Weighted clusters for the spin-1 bilinear-biquadratic model on a 1/8-depleted face-centred cubic lattice, J = (−1, −1), b = 1.5

Spins 1 sit on an infinite face-centred cubic lattice with 1/8 of its sites removed. Its 3D cell has seven sites (A, B1 to B6), and B2(0,1,1) is B2 shifted by (0,1,1) cells. Each cell's 36 bonds form two symmetry classes:
class 1, J₁ = −1: B1–B2, B1–B2(0,1,1), B1–B3, B1–B3(0,1,0), B1–B4, B1–B4(1,0,0), B1–B6, B1–B6(1,0,1), B2–B3, B2–B3(0,0,−1), B2–B5, B2–B5(1,0,0), B2–B6, B2–B6(1,−1,0), B3–B4, B3–B4(1,−1,0), B3–B5, B3–B5(1,0,1), B4–B5, B4–B5(0,1,1), B4–B6, B4–B6(0,0,1), B5–B6, B5–B6(0,−1,0) (making a connected net)
class 2, J₂ = −1: A–B1(−1,0,0), A–B1(0,−1,0), A–B2(−1,0,0), A–B2(0,0,1), A–B3, A–B3(−1,0,0), A–B4, A–B4(0,−1,0), A–B5, A–B5(0,0,1), A–B6(0,−1,0), A–B6(0,0,1) (making a connected net)
H = Σ J [Sᵢ·Sⱼ + b (Sᵢ·Sⱼ)²] counts each bond once, with b = 1.5 and ħ = 1. Bound the ground-state energy per site, e.

Bounds are rounded outwards (lower ones down, upper ones up). Gaps and percentages come from the printed numbers.

Let c₁, c₂ be the means of ⟨S·S⟩ over each class and q₁, q₂ those of ⟨(S·S)²⟩ over each class. Then e = −(24/7)c₁ − (12/7)c₂ − (36/7)q₁ − (18/7)q₂. One bond has S·S = −2, −1, 1 at total spin 0, 1, 2, with levels −4, −0.5, −2.5. Term by term, e ≥ −(36/7) × 4 > −20.5715.

Any state bounds e from above. These repeat a unit along the given cell vectors, perhaps with commuting or disjoint gates on top, so that interval arithmetic can evaluate them on the infinite lattice.
optimized unit | repeated by | e ≤
seven unentangled spins | (1,0,0) (0,1,0) (0,0,1) | −15.4285
two 10-site and one 8-site cluster | (1,1,4) (1,0,0) (0,1,0) | −15.4800
two 10-site and one 8-site cluster joined by eight 3-site and two 2-site gates | (1,1,4) (1,0,0) (0,1,0) | −15.5040

For Anderson's cluster bound, spread one cell's total couplings, −24 for c₁, −12 for c₂, −36 for q₁ and −18 for q₂, over the matching terms in a cluster, to make an operator W. Averaged over its symmetry copies, ⟨W⟩ = 7e in the ground state, so e ≥ λ/7 for its lowest eigenvalue λ. The weights can be tuned, and other terms added with weights that cancel over equivalent places, since neither changes that average. These are six of 44 clusters tried with tuned weights, each the best trade-off of bound and simplicity in its size range, except V, picked as a weaker contrast:
I, a tetrahedron: B1, B2, B3, A(1,0,0)
II, a tetrahedron with one of its 21 neighbours: B1, B2, B3, A(1,0,0), B4
III, a tetrahedron with three of its 21 neighbours: B1, B2, B3, A(1,0,0), A(0,0,−1), B5, B6
IV, a class-2 bond with six of its 16 neighbours: A, B1(−1,0,0), A(−1,1,0), B1(0,−1,0), B4, B2(−1,0,0), B3(−1,0,0), B6(0,0,1)
V, a class-1 square with four of its 21 neighbours: B1, B2, B5(1,0,0), B4(1,0,0), A(0,1,0), A(0,0,−1), A(1,1,0), A(1,0,−1)
VI, a class-1 square with six of its 22 neighbours: B1, B2, B5, B4, B3, B6, A, A(1,0,0), A(0,1,0), A(0,0,−1)

The table has certified lower bounds on e, with the number of free weights in brackets. The gap is from a row's best bound to the best trial state's energy, relative to 5.2183, that state's depth below the infinite-temperature energy −72/7.
cluster | sites | bonds by class | equal weights | tuned weights | added pair terms | added four-site terms | gap | seconds
I | 4 | 3+3 | −17.1429 | none free | none free | none free | 31% | <0.1
II | 5 | 5+3 | −16.5232 | −16.4789 (6) | none free | −16.4789 (7) | 19% | 0.2
III | 7 | 8+6 | −16.2527 | −16.1935 (6) | none free | −16.1935 (13) | 13% | 0.6
IV | 8 | 6+7 | −16.3514 | −16.1932 (8) | −16.1929 (10) | −16.1929 (12) | 13% | 2
V | 8 | 4+4 | −16.4231 | none free | none free | none free | 18% | 0.1
VI | 10 | 12+12 | −16.0642 | none free | none free | not run | 11% | 3
The 7 sites of III beat the 8 of V by 0.2296.

Number the sites of VI from 1 to 10. Equal weights put −2 for c₁ on 1–2, 1–4, 1–5, 1–6, 2–3, 2–5, 2–6, 3–4, 3–5, 3–6, 4–5, 4–6; −1 for c₂ on 1–8, 1–9, 2–8, 2–10, 3–7, 3–10, 4–7, 4–9, 5–7, 5–8, 6–9, 6–10; −3 for q₁ on 1–2, 1–4, 1–5, 1–6, 2–3, 2–5, 2–6, 3–4, 3–5, 3–6, 4–5, 4–6; −1.5 for q₂ on 1–8, 1–9, 2–8, 2–10, 3–7, 3–10, 4–7, 4–9, 5–7, 5–8, 6–9, 6–10. For total Sᶻ = 0, 1, 2, 3, 4, W's lowest levels are −112.4489, −111.5775, −111.5775, −109.3798, −109.3798, and no other sector goes below the least of them. Interval Cholesky factorization proves W ≥ −112.4489, so e ≥ −16.0642.

So −16.0642 ≤ e ≤ −15.5040, which is 0.0755 to 0.6357 below the unentangled state's −15.4285.
uncertified mean | optimum of cluster VI | best trial state | difference × coefficient in e
c₁ | −0.2686 | −0.0571 | −0.7251
c₂ | −0.2752 | −0.0508 | −0.3847
q₁ | 2.2600 | 2.0486 | 1.0872
q₂ | 2.2687 | 2.0423 | 0.5822
The last column adds up to 0.5596, which differs from cluster VI's gap of 0.5602 owing to rounding.

Retuning cluster IV, without added terms, at other values of b gives these bounds, beside its uncertified means:
b | e ≥ | c₁ | c₂ | q₁ | q₂
0 | −5.1429 | 1.00 | 1.00 | 1.00 | 1.00
0.5 | −7.7143 | 1.00 | 1.00 | 1.00 | 1.00
1 | −10.2858 | 0.22 | 0.22 | 1.78 | 1.78
2 | −22.1298 | −0.33 | −0.29 | 2.32 | 2.29
2.5 | −28.0777 | −0.34 | −0.29 | 2.33 | 2.28
3.5 | −39.9872 | −0.35 | −0.30 | 2.33 | 2.28
Used as a trial state at another b, the original ground state has energy e + (−(24/7)q₁ − (12/7)q₂)(b − 1.5), which can't be below that row's bound. Since e ≤ −15.5040, b = 3.5 gives (24/7)q₁ + (12/7)q₂ ≤ (−39.9872 + 15.5040)/(−2) ≤ 12.242 and b = 1 gives (24/7)q₁ + (12/7)q₂ ≥ (−10.2858 + 15.5040)/0.5 ≥ 10.436.